A lower bound worked in full for the peroxynitrite ion (OONO⁻), (4e, 4o)

The model geometry is planar Cs, with these bond lengths in Å: O1–O2 1.35; N–O2 1.33; N–O3 1.21. Angles: O1–O2–N 118°, O3–N–O2 116°. Dihedral: O1–O2–N–O3 0°. H is the Coulomb Hamiltonian of 4 electrons in the 4 natural orbitals of a ¹A′ CASSCF/cc-pVDZ solution, with 14 inner orbitals (12 a′, 2 a″) kept full.

Orbitals (Cs labels; main atomic weights):
1 (a′): σ(N–O3); O3 2p 55%, N 2p 39%
2 (a″): π(N–O3); O3 2p 65%, N 2p 31%
3 (a″): π*(N–O); N 2p 52%, O3 2p 32%
4 (a′): σ*(N–O3); N 2p 35%, O3 2p 32%

With E_pq = Σ_σ a†_pσ a_qσ, and leaving out the constant energy of the nuclei and inner orbitals, H = Σ h_pq E_pq + ½ Σ (pq|rs)(E_pq E_rs − δ_qr E_ps). The integrals below, rounded to whole millihartrees (mEh), define this finite model, whose lower bounds say nothing about the continuum. Those not related to them by permutation symmetry are zero.
h₁₁ = −2663, h₂₂ = −2124, h₃₃ = −1689, h₄₄ = −1560, h₁₄ = −165, h₂₃ = 237
(11|11) = 790, (22|22) = 595, (33|33) = 612, (44|44) = 869, (11|22) = 611, (11|33) = 607, (11|44) = 803, (22|33) = 576, (22|44) = 639, (33|44) = 659
(12|12) = 39, (13|13) = 19, (14|14) = 220, (23|23) = 189, (24|24) = 32, (34|34) = 45
(11|14) = 38, (11|23) = −61, (12|13) = 1, (12|24) = 6, (12|34) = −36, (13|24) = −21, (13|34) = −5, (14|22) = 68, (14|23) = −162, (14|33) = 14, (14|44) = 35, (22|23) = −102, (23|33) = −41, (23|44) = −60, (24|34) = −2

Enclose its lowest singlet energy E by a trial state and a certificate short enough to check.

Energy bounds are rounded outwards (lower ones down, upper ones up), and floors on eigenvalues and the certificate's constant are rounded down. Gaps come from the printed energies.

The determinant Φ with occupations |2200⟩ has E₀ = 2h₁₁ + 2h₂₂ + (11|11) + (22|22) + 4(11|22) − 2(12|12) = −5823. These orthogonal functions have its spin:
E₃₂E₄₁Φ, with squared norm 4 and coupling to Φ −2(13|24) + 4(14|23) = −606
E₃₂²Φ/2, with coupling to Φ (23|23) = 189, lies −2h₂₂ + 2h₃₃ − (22|22) + (33|33) − 4(11|22) + 4(11|33) + 2(12|12) − 2(13|13) = 911 above it
E₄₁²Φ/2, with coupling to Φ (14|14) = 220
E₃₁²E₄₂²Φ/4, with coupling to Φ 0
On Φ and these, H − E₀ has the lower triangle [0; −606, 8094; 189, −576, 911; 220, −576, 0, 2411; 0, −606, 220, 189, 3352]. The coefficients 1, 0.06, −0.16, −0.08, 0.02 give E ≤ −5823 − 86.0472/1.0468 ≤ −5905.20. Full CI, which is numerically exact, gives E ≤ −5908.029, so the correlation energy E₀ − E is 85.029 mEh.

On 4 electrons, H is a sum over pairs of K = (h + h′)/3 + v, where h and h′ act on the pair's two electrons and v is their repulsion. A singlet has on average 3 singlet and 3 triplet pairs. Each costs at least K's lowest eigenvalue for its spin (the D condition). The normalized pair 11 has 2×(−2663)/3 + 790 = −985.3, and 12 has (−2663 − 2124)/3 + 611 ± 39. Here are K's blocks, as rounded lower triangles, each with a floor on its eigenvalues that was proved by exact elimination.
Singlet 11, 14, 22, 23, 33, 44: [−985.3; −24.0, −384.7; 39.0, 8.5, −821.0; 1.4, −57.0, −32.5, −506.0; 19.0, −7.1, 189.0, 53.7, −514.0; 220.0, −28.3, 32.0, −2.8, 45.0, −171.0] ≥ −1046.5
Singlet 12, 13, 24, 34: [−945.7; 19.0, −824.7; 19.0, −198.0, −557.0; −183.0, −46.0, 17.0, −379.0] ≥ −1003.6
Triplet 12, 13, 24, 34: [−1023.7; 17.0, −862.7; −7.0, 126.0, −621.0; 141.0, 36.0, 21.0, −469.0] ≥ −1058.7
Triplet 14, 23: [−824.7; −15.0, −884.0] ≥ −887.6
So E ≥ −3×1046.5 − 3×1058.7 = −6315.6, a gap of 479% of the correlation energy.

Holes give the Q condition. The full shell has the Fock elements F₁₁ = −2663 + 790 + 2×611 − 39 + 2×607 − 19 + 2×803 − 220 = 1891, F₂₂ = −2124 + 595 + 2×611 − 39 + 2×576 − 189 + 2×639 − 32 = 1863, F₃₃ = −1689 + 612 + 2×607 − 19 + 2×576 − 189 + 2×659 − 45 = 2354, F₄₄ = −1560 + 869 + 2×803 − 220 + 2×639 − 32 + 2×659 − 45 = 3214, F₁₄ = 71 and F₂₃ = −147, and the energy tr(h + F) = 1286. Its 4 holes have −F for h and the same repulsion, and form 3 singlet and 3 triplet pairs.
Singlet 11, 14, 22, 23, 33, 44: [−470.7; 20.3, −678.7; 39.0, 8.5, −647.0; 1.4, −57.0, −75.0, −640.7; 19.0, −7.1, 189.0, 11.3, −957.3; 220.0, 16.0, 32.0, −2.8, 45.0, −1273.7] ≥ −1334.3
Singlet 12, 13, 24, 34: [−601.3; −11.0, −789.0; 50.3, −198.0, −1021.3; −183.0, −14.7, −13.0, −1152.0] ≥ −1208.4
Triplet 12, 13, 24, 34: [−679.3; −13.0, −827.0; −38.3, 126.0, −1085.3; 141.0, 4.7, −9.0, −1242.0] ≥ −1275.6
Triplet 14, 23: [−1118.7; −15.0, −1018.7] ≥ −1121.0
So E ≥ 1286 − 3×1334.3 − 3×1275.6 = −6543.7, a gap of 748%.

Subtracting squares first does better. Let γ_pq = ⟨E_pq⟩ and Γ_pq,rs = Σ_στ ⟨a†_pσ a†_qτ a_sτ a_rσ⟩ = Γ_qp,sr = Γ_rs,pq in a real state, so that ⟨H⟩ = Σ h_pq γ_pq + ½ Σ (pr|qs) Γ_pq,rs. ‖B‖² is ⟨B†B⟩ summed over any spin components, P†_pq = a†_p↑a†_q↓ + a†_q↑a†_p↓ (one term if p = q), T†_pq creates a normalized triplet pair, and σ_pq = a†_p σ a_q with Pauli's matrices.
s₁ = ‖T†₁₄‖² = 3 − 1.5γ₁₁ − 1.5γ₄₄ + 0.5Γ₁₄,₁₄ − 0.5Γ₁₄,₄₁
s₂ = ‖E₂₃ − 0.7E₁₄ + 0.26E₃₂ − 0.18E₄₁‖² = 0.0324γ₁₁ + 0.0676γ₂₂ + γ₃₃ + 0.49γ₄₄ + 0.5224Γ₁₄,₄₁ + 1.0676Γ₂₃,₃₂ + 0.252Γ₁₁,₄₄ − 0.724Γ₁₂,₄₃ − 1.4936Γ₁₃,₄₂ + 0.52Γ₂₂,₃₃
s₃ = ‖P†₁₁ + 0.63P†₂₂ + 0.13P†₃₃ + 0.11P†₄₄‖² = 1.4259 − γ₁₁ − 0.3969γ₂₂ − 0.0169γ₃₃ − 0.0121γ₄₄ + 0.5Γ₁₁,₁₁ + 0.19845Γ₂₂,₂₂ + 0.00845Γ₃₃,₃₃ + 0.00605Γ₄₄,₄₄ + 0.63Γ₁₁,₂₂ + 0.13Γ₁₁,₃₃ + 0.11Γ₁₁,₄₄ + 0.0819Γ₂₂,₃₃ + 0.0693Γ₂₂,₄₄ + 0.0143Γ₃₃,₄₄
s₄ = ‖P†₂₂ − 0.46P†₂₃ + 0.12P†₃₃ + 0.08P†₁₄‖² = 1.4504 − 0.0064γ₁₁ − 1.2116γ₂₂ − 0.226γ₃₃ − 0.0064γ₄₄ + 1.0304γ₂₃ + 0.0064Γ₁₄,₁₄ + 0.0064Γ₁₄,₄₁ + 0.5Γ₂₂,₂₂ + 0.2116Γ₂₃,₂₃ + 0.2116Γ₂₃,₃₂ + 0.0072Γ₃₃,₃₃ + 0.16Γ₁₄,₂₂ − 0.0736Γ₁₄,₂₃ − 0.0736Γ₁₄,₃₂ + 0.0192Γ₁₄,₃₃ − 0.92Γ₂₂,₂₃ + 0.12Γ₂₂,₃₃ − 0.1104Γ₂₃,₃₃
s₅ = ‖E₁₂ − 0.65E₄₃ + 0.25E₃₄‖² = γ₂₂ + 0.4225γ₃₃ + 0.0625γ₄₄ + Γ₁₂,₂₁ + 0.485Γ₃₄,₄₃ − 1.3Γ₁₃,₂₄ + 0.5Γ₁₄,₂₃ − 0.325Γ₃₃,₄₄
s₆ = ‖E₁₄ − 0.12E₃₂ + 0.09E₄₁ − 0.09E₃₃‖² = 0.0081γ₁₁ + 0.0144γ₂₂ + 0.0081γ₃₃ + γ₄₄ + 0.0216γ₂₃ + 1.0081Γ₁₄,₄₁ + 0.0144Γ₂₃,₃₂ + 0.0081Γ₃₃,₃₃ + 0.18Γ₁₁,₄₄ − 0.24Γ₁₂,₄₃ − 0.0216Γ₁₃,₄₂ − 0.1962Γ₁₃,₄₃ + 0.0216Γ₂₃,₃₃
s₇ = ‖σ₁₄ − 0.57σ₂₃ + 0.12σ₃₂ − 0.1σ₄₁‖² = 0.03γ₁₁ + 0.0432γ₂₂ + 0.9747γ₃₃ + 3γ₄₄ − 2.02Γ₁₄,₁₄ − 1.01Γ₁₄,₄₁ − 0.6786Γ₂₃,₂₃ − 0.3393Γ₂₃,₃₂ + 0.6Γ₁₁,₄₄ − 0.708Γ₁₂,₃₄ − 0.354Γ₁₂,₄₃ + 2.328Γ₁₃,₂₄ + 1.164Γ₁₃,₄₂ + 0.4104Γ₂₂,₃₃
s₈ = ‖P†₁₁ − 0.15P†₁₄ + 0.09P†₄₄‖² = 1.0531 − 1.0225γ₁₁ − 0.0306γ₄₄ + 0.327γ₁₄ + 0.5Γ₁₁,₁₁ + 0.0225Γ₁₄,₁₄ + 0.0225Γ₁₄,₄₁ + 0.00405Γ₄₄,₄₄ − 0.3Γ₁₁,₁₄ + 0.09Γ₁₁,₄₄ − 0.027Γ₁₄,₄₄
s₉ = ‖E₁₃ − 0.74E₂₄‖² = γ₃₃ + 0.5476γ₄₄ + Γ₁₃,₃₁ + 0.5476Γ₂₄,₄₂ − 1.48Γ₁₄,₃₂

In ⟨H⟩ − 113.8s₁ − 252s₂ − 57s₃ − 93s₄ − 122.1s₅ − 457s₆ − 38s₇ − 152.8s₈ − 104.1s₉, these coefficients change:
constant: −3×113.8 − 1.4259×57 − 1.4504×93 − 1.0531×152.8 ≥ −718.48
γ₁₁: −2663 + 1.5×113.8 − 0.0324×252 + 57 + 0.0064×93 − 0.0081×457 − 0.03×38 + 1.0225×152.8 ≈ −2291.47
γ₂₂: −2124 − 0.0676×252 + 0.3969×57 + 1.2116×93 − 122.1 − 0.0144×457 − 0.0432×38 ≈ −2136.06
γ₃₃: −1689 − 252 + 0.0169×57 + 0.226×93 − 0.4225×122.1 − 0.0081×457 − 0.9747×38 − 104.1 ≈ −2115.45
γ₄₄: −1560 + 1.5×113.8 − 0.49×252 + 0.0121×57 + 0.0064×93 − 0.0625×122.1 − 457 − 3×38 + 0.0306×152.8 − 0.5476×104.1 ≈ −2142.46
γ₁₄: −330 − 0.327×152.8 ≈ −379.97
γ₂₃: 474 − 1.0304×93 − 0.0216×457 ≈ 368.3
Γ₁₁,₁₁: 395 − 0.5×57 − 0.5×152.8 = 290.1
Γ₁₂,₂₁: 39 − 122.1 = −83.1
Γ₁₃,₃₁: 19 − 104.1 = −85.1
Γ₁₄,₁₄: 803 − 0.5×113.8 − 0.0064×93 + 2.02×38 − 0.0225×152.8 ≈ 818.83
Γ₁₄,₄₁: 220 + 0.5×113.8 − 0.5224×252 − 0.0064×93 − 1.0081×457 + 1.01×38 − 0.0225×152.8 ≈ −281.1
Γ₂₂,₂₂: 297.5 − 0.19845×57 − 0.5×93 ≈ 239.69
Γ₂₃,₂₃: 576 − 0.2116×93 + 0.6786×38 ≈ 582.11
Γ₂₃,₃₂: 189 − 1.0676×252 − 0.2116×93 − 0.0144×457 + 0.3393×38 ≈ −93.4
Γ₂₄,₄₂: 32 − 0.5476×104.1 ≈ −25.01
Γ₃₃,₃₃: 306 − 0.00845×57 − 0.0072×93 − 0.0081×457 ≈ 301.15
Γ₃₄,₄₃: 45 − 0.485×122.1 ≈ −14.22
Γ₄₄,₄₄: 434.5 − 0.00605×57 − 0.00405×152.8 ≈ 433.54
Γ₁₁,₁₄: 76 + 0.3×152.8 = 121.84
Γ₁₁,₂₂: 39 − 0.63×57 = 3.09
Γ₁₁,₃₃: 19 − 0.13×57 = 11.59
Γ₁₁,₄₄: 220 − 0.252×252 − 0.11×57 − 0.18×457 − 0.6×38 − 0.09×152.8 ≈ 31.41
Γ₁₂,₃₄: −42 + 0.708×38 ≈ −15.1
Γ₁₂,₄₃: −324 + 0.724×252 + 0.24×457 + 0.354×38 = −18.42
Γ₁₃,₂₄: −72 + 1.3×122.1 − 2.328×38 ≈ −1.73
Γ₁₃,₄₂: −324 + 1.4936×252 + 0.0216×457 − 1.164×38 ≈ 18.03
Γ₁₃,₄₃: 28 + 0.1962×457 ≈ 117.66
Γ₁₄,₂₂: 12 − 0.16×93 = −2.88
Γ₁₄,₂₃: −72 + 0.0736×93 − 0.5×122.1 ≈ −126.21
Γ₁₄,₃₂: −42 + 0.0736×93 + 1.48×104.1 ≈ 118.91
Γ₁₄,₃₃: −10 − 0.0192×93 ≈ −11.79
Γ₁₄,₄₄: 70 + 0.027×152.8 ≈ 74.13
Γ₂₂,₂₃: −204 + 0.92×93 = −118.44
Γ₂₂,₃₃: 189 − 0.52×252 − 0.0819×57 − 0.12×93 − 0.4104×38 ≈ 26.54
Γ₂₂,₄₄: 32 − 0.0693×57 ≈ 28.05
Γ₂₃,₃₃: −82 + 0.1104×93 − 0.0216×457 ≈ −81.6
Γ₃₃,₄₄: 45 − 0.0143×57 + 0.325×122.1 ≈ 83.87
Sharing each, unrounded, among its equal moments gives new integrals, and a new K.
Singlet 11, 14, 22, 23, 33, 44: [−947.45; −3.40, −940.25; 3.09, −2.04, −944.66; 1.41, −3.65, 3.06, −928.46; 11.59, −8.33, 26.54, 29.11, −808.00; 31.41, −37.14, 28.05, −2.83, 83.87, −561.23] ≥ −950.34
Singlet 12, 13, 24, 34: [−947.94; 1.38, −947.07; 10.67, 8.15, −812.18; −16.76, −9.50, −0.62, −774.52] ≥ −950.37
Triplet 12, 13, 24, 34: [−781.74; −0.62, −776.87; 1.33, −9.88, −762.17; 1.66, −0.50, 3.38, −746.08] ≥ −781.90
Triplet 14, 23: [−378.05; −122.56, −741.66] ≥ −779.12
So E ≥ −718.48 − 3×950.37 − 3×781.90 = −5915.29, a gap of 8.5%, and with the short trial state −5915.29 ≤ E ≤ −5905.20.

What each square buys, with the weights optimized afresh each time:
square | E ≥ with those up to it | E ≥ with all but it
s₁ | −6188 | −6007.1
s₂ | −6068.8 | −6072.1
s₃ | −6025.1 | −5983.6
s₄ | −5999.3 | −5974.9
s₅ | −5960.5 | −5968.6
s₆ | −5941.8 | −5959.6
s₇ | −5935.4 | −5926.8
s₈ | −5932.9 | −5932.9
s₉ | −5915.0 | −5932.9

A semidefinite program over all squares of aa, a†a† and a†a (DQG) certifies −5910.23 (a gap of 2.6%, in 0.02 s). Adding T1 and T2′, the sums of two squares of cubic operators whose three-electron terms cancel, gives −5908.169 (a gap of 0.16%, in 0.04 s).